Cutting an acyclic C₁₄H₁₆ anion into fragments: lower bounds in the Hubbard model

The neutral parent is C₁₄H₁₆, with the SMILES [CH2]C(=C)C(=C)C(=CC=C)C(=C)C([CH2])=C. Its 14 carbons, numbered in that order, have one π orbital each, and the 13 bonds are 1–2–3, 4–5, 6–7–8–9, 10–11, 12–13, 2–4, 4–6, 6–10, 10–12 and 12–14. The Hamiltonian is H = −t Σ hᵢⱼ + U Σ nᵢ↑nᵢ↓, where hᵢⱼ = Σσ (c†ᵢσ cⱼσ + h.c.) hops along a bond. Here t = 1 and U = 2, so energies are in units of t.

We bound E₀, the lowest energy of this finite lattice model with 15 π electrons, using interacting pieces of at most six atoms.

Bounds are rounded outwards (lower ones down, upper ones up), unless marked “about”. Gaps and percentages come from the printed numbers.

From above, the best determinant found gives −8.274 and a matrix-product state of bond dimension 200 gives E₀ ≤ −9.013, with a hopping energy of −14.5. For a lower bound, put xᵢ = nᵢ − 1 and qᵢ = xᵢ²/2. Since Σxᵢ = 1, the on-site terms equal 2Σqᵢ + 1, and any multiple μ(Σxᵢ − 1) can be subtracted. If H is cut into pieces, E₀ is at least the sum of their lowest eigenvalues, each taken over all electron numbers N and spins S (Anderson's bound).

Start with the bonds. Each term is shared equally among those of the 13 pieces that contain it. Here μ = 1.2, which leaves a constant of 2.2. Like pieces share a row.

piece | how many | N, S | energy ≥
−h₁₂ + 2q₁ + (2/3)q₂ − 1.2x₁ − 0.4x₂ | 6 | 2, 0 | −1.521
−h₂₄ + (2/3)(q₂ + q₄) − 0.4(x₂ + x₄) | 4 | 2, 0 | −1.695
−h₆₇ + (2/3)q₆ + q₇ − 0.4x₆ − 0.6x₇ | 1 | 2, 0 | −1.633
−h₇₈ + q₇ + q₈ − 0.6(x₇ + x₈) | 1 | 2, 0 | −1.562
−h₈₉ + q₈ + 2q₉ − 0.6x₈ − 1.2x₉ | 1 | 2, 0 | −1.427

So E₀ ≥ 2.2 − 6×1.521 − 4×1.695 − 1.633 − 1.562 − 1.427 = −18.328. The pieces' ground states disagree: ⟨q₂⟩ is 0.192 in {1, 2} but 0.209 in {2, 4} (the symmetry-averaged trial state has 0.185). Moving a little of a term to the piece where it contributes the higher energy raises the sum.

The next table tunes the shares, then adds a free-electron piece that spans the whole graph (its minimum is −Σ|one-electron levels|), and then lets overlapping pieces trade terms Sᵢ·Sⱼ, xᵢxⱼ and longer hops that cancel in the sum. Each entry has its own tuned μ. A piece that lies inside a larger one is dropped.

pieces | how many | atoms in each | equal | tuned | free piece | trades | gap/hopping energy | seconds
bonds | 13 | 2 | −18.314 | −17.838 | −11.996 | −11.996 | 21% | 0.9
stars (an atom and its neighbours) | 7 | 3–4 | −10.505 | −9.779 | −9.775 | −9.720 | 4.9% | 1.6
connected triples | 17 | 3 | −12.564 | −11.878 | −10.760 | −10.689 | 12% | 1.9
connected sets of four | 24 | 4 | −12.996 | −9.676 | −9.676 | −9.618 | 4.2% | 5.3
bonds with all their neighbours | 6 | 4–6 | −10.601 | −9.492 | −9.492 | −9.320 | 2.1% | 19

For the bonds with all their neighbours, the three steps remove 70%, 0% and 11% of the equal shares' gap. Without the free piece, the tuned bonds do worse than simply dropping U, which gives about −15.83.

Here is a whole certificate on the bonds with all their neighbours, with the shares from the column “tuned” rounded. Here μ = 0.55, which leaves a constant of 1.55. One piece is left with no terms. Copies are images under the symmetries of H. A piece's slack is its mean in the symmetry-averaged trial state less its bound.

piece | copies | N, S | energy ≥ | slack
−(h₁₂ + h₂₃) − 0.87h₂₄ − 0.67h₄₅ − 0.34h₄₆ + 2(q₁ + q₃) + 2.02q₂ + 1.33q₄ + 1.3q₅ − 0.02q₆ − 0.55(x₁ + x₃) − 0.56x₂ − 0.36x₄ − 0.38x₅ + 0.03x₆ | 2 | 8, 0 | −3.173 | 0.064
−0.13h₂₄ − 0.33h₄₅ − 0.44h₄₆ − 0.31h₆₇ − 0.22h₆,₁₀ − 0.02q₂ + 0.66q₄ + 0.7q₅ + 0.88q₆ + 0.23q₇ + 0.01q₁₀ + 0.01x₂ − 0.19(x₄ + x₆) − 0.17x₅ − 0.05x₇ | 2 | 8, 0 | −1.229 | 0.130
−0.38h₆₇ − (h₇₈ + h₈₉) + 0.28q₆ + 1.54q₇ + 2(q₈ + q₉) − 0.23x₆ − 0.45x₇ − 0.55(x₈ + x₉) | 1 | 5, 1/2 | −2.251 | 0.103

So E₀ ≥ 1.55 − 2×3.173 − 2×1.229 − 2.251 = −9.505. The slacks of all copies add up to 0.491, which is this certificate's gap up to rounding, and 53% of that lies in the piece on {2, 4, 5, 6, 7, 10} and its image. The best entry in the table of all the cuts gives −9.320 ≤ E₀ ≤ −9.013.